A one-dimensional complex A₄B₂ with contact forces

The real line holds four bosons A of mass 4 and charge −1 and two bosons B of mass 1 and charge 4. H = Σpᵢ²/2mᵢ + Σgᵢⱼδ(xᵢ − xⱼ) over 15 pairs (ħ = 1), with the charges' products g(AA) = 1, g(AB) = −4 and g(BB) = 16. Is A₄B₂ stable, and where is the bottom E of its spectrum?

Decimal bounds are rounded outwards (lower ones down, upper ones up). Percentages come from the printed bounds.

A pair of reduced mass μ has the cusp exp(−κ|x|), with κ = −μg: κ(AA) = −1 × 2 = −2, κ(AB) = 4 × 4/5 = 16/5 and κ(BB) = −16 × 1/2 = −8. So AB is bound at −½ × 16/5 × 4 = −32/5.

Hall–Post: the internal kinetic energy is the sum of the pairs' relative ones with weights (mᵢ + mⱼ)/18, and each weight divides that pair's energy. Dropping the AA and BB repulsion leaves E ≥ −8 × (32/5)/(5/18) = −4608/25 = −184.3200.

Barta: E is at least the least Hψ/ψ of any positive ψ. The product ψ of the 15 cusps cancels every δ, and decays in each gap at the rate a = Σκ of the pairs spanning it. With vᵢ = −∂ᵢ ln ψ/mᵢ, the nine orderings up to reflection have
ordering | a | v | Hψ/ψ = −Σ½mv²
AAAABB | 2/5, 24/5, 66/5, 128/5, 24/5 | −1/10, −11/10, −21/10, −31/10, 104/5, 24/5 | −6458/25
AAABAB | 2/5, 24/5, 66/5, −6/5, 24/5 | −1/10, −11/10, −21/10, 72/5, −3/2, 24/5 | −3274/25
AAABBA | 2/5, 24/5, 66/5, −6/5, 2/5 | −1/10, −11/10, −21/10, 72/5, −8/5, 1/10 | −2906/25
AABAAB | 2/5, 24/5, −16/5, −6/5, 24/5 | −1/10, −11/10, 8, −1/2, −3/2, 24/5 | −1274/25
AABABA | 2/5, 24/5, −16/5, −6/5, 2/5 | −1/10, −11/10, 8, −1/2, −8/5, 1/10 | −906/25
AABBAA | 2/5, 24/5, −16/5, 24/5, 2/5 | −1/10, −11/10, 8, −8, 11/10, 1/10 | −1722/25
ABAAAB | 2/5, −6/5, −16/5, −6/5, 24/5 | −1/10, 8/5, 1/2, −1/2, −3/2, 24/5 | −458/25
ABAABA | 2/5, −6/5, −16/5, −6/5, 2/5 | −1/10, 8/5, 1/2, −1/2, −8/5, 1/10 | −18/5
BAAAAB | 24/5, −6/5, −16/5, −6/5, 24/5 | −24/5, 3/2, 1/2, −1/2, −3/2, 24/5 | −826/25
The least value, in AAAABB, proves E ≥ −6458/25 = −258.3200. The rate between A₂B and A₂B is −16/5, so ψ is not normalizable and is no trial state.

The v need not be a gradient. Squaring ∂ᵢ + mᵢvᵢ proves E ≥ −max Σ½mv² whenever the separation speeds of two neighbours, before and after their exchange, add up to at least −2g: −2 for AA, 8 for AB and −32 for BB. The optimum rounds to this, with v reversed and negated in mirror images.
ordering | v | Σ½mv²
AAAABB | 0, 0, −0.65, −1.65, 9.2, 0 | 48.61
AAABAB | −0.48, −1.48, −2.48, 4.87, 2.02, 4.78 | 48.58585
AAABBA | 0, −0.51, −1.51, 8.07, −4.19, 1.05 | 48.6259
AABAAB | −1.67, −2.67, 1.08, 1.73, 0.73, 6.5 | 48.5954
AABABA | −1.89, −2.89, 2.31, 0.73, 0.99, 3.22 | 48.8091
AABBAA | −0.3, −1.3, 6.44, −6.44, 1.3, 0.3 | 48.5936
ABAAAB | −2.89, −2.63, 1.62, 0.62, −0.38, 6.67 | 48.7135
ABAABA | −3.25, −2.3, 0.5, −0.5, 2.3, 3.25 | 48.54
BAAAAB | −6.44, 1.3, 0.3, −0.31, −1.31, 6.43 | 48.59365
In AAAABB, for instance, AA has 2 × 0 = 0, AA has 2 × (−0.65) = −1.3, AA has 2 × (−1) = −2, AB has 10.85 − 2.85 = 8 with AAABAB and BB has 2 × (−9.2) = −18.4. Hence E ≥ −48.8091.

For an upper bound, let the rate in a gap depend freely on the two groups that it separates: a = 5.6 for A–A₃B₂, 5.9 for B–A₄B, 10.3 for A₂–A₂B₂, 6.1 for AB–A₃B, 19 for B₂–A₄, 14.8 for A₃–AB₂ and 5.8 for A₂B–A₂B.
ordering | probability, rounded to sum to 1 | v | Σ½mv² | contacts Σga
AAAABB | 0.0189 | −1.4, −1.175, −1.125, −1.05, 13.1, 5.9 | 114.6 | 5.6 + 10.3 + 14.8 − 76 + 94.4 = 49.1
AAABAB | 0.0587 | −1.4, −1.175, −1.125, 8.7, 0.05, 5.9 | 64.47 | 5.6 + 10.3 − 59.2 − 24.4 − 23.6 = −91.3
AAABBA | 0.0619 | −1.4, −1.175, −1.125, 8.7, 0.5, 1.4 | 51.10 | 5.6 + 10.3 − 59.2 + 97.6 − 22.4 = 31.9
AABAAB | 0.1498 | −1.4, −1.175, 4.5, −0.075, 0.05, 5.9 | 34.23 | 5.6 − 41.2 − 23.2 + 6.1 − 23.6 = −76.3
AABABA | 0.1578 | −1.4, −1.175, 4.5, −0.075, 0.5, 1.4 | 20.86 | 5.6 − 41.2 − 23.2 − 24.4 − 22.4 = −105.6
AABBAA | 0.0467 | −1.4, −1.175, 4.5, −4.5, 1.175, 1.4 | 33.61 | 5.6 − 41.2 + 92.8 − 41.2 + 5.6 = 21.6
ABAAAB | 0.2529 | −1.4, −0.5, 0.075, −0.075, 0.05, 5.9 | 21.48 | −22.4 − 24.4 + 5.8 + 6.1 − 23.6 = −58.5
ABAABA | 0.1333 | −1.4, −0.5, 0.075, −0.075, 0.5, 1.4 | 8.113 | −22.4 − 24.4 + 5.8 − 24.4 − 22.4 = −87.8
BAAAAB | 0.1200 | −5.9, −0.05, 0.075, −0.075, 0.05, 5.9 | 34.84 | −23.6 + 6.1 + 5.8 + 6.1 − 23.6 = −29.2
The unrounded entries give E ≤ −29.7569, and sums of 3, 8 and 24 such functions, which lack in–out correlation between identical particles, give −30.4275, −31.3236 and −31.8739 (1.3 s).

Against E ≤ −31.8739, relative gaps are 478% for Hall–Post, 710% for Barta and 53% for the unrounded v, whose bound is −48.6299 (70 ms). Dropping the AA repulsion lowers that to −60.754. Dropping the BB repulsion lowers that to −72.717.

The same bound on the fragments gives thresholds of at least −35.2579 for A + A₃B₂, at least −31.6093 for B + A₄B, at least −29.8476 for AB + A₃B, at least −29.6316 for A₂B + A₂B, at least −21.9629 for A₂ + A₂B₂, at least −9.6064 for A₃ + AB₂ and 0 for B₂ + A₄. The upper bound is not below the value for A + A₃B₂, so stability is left open.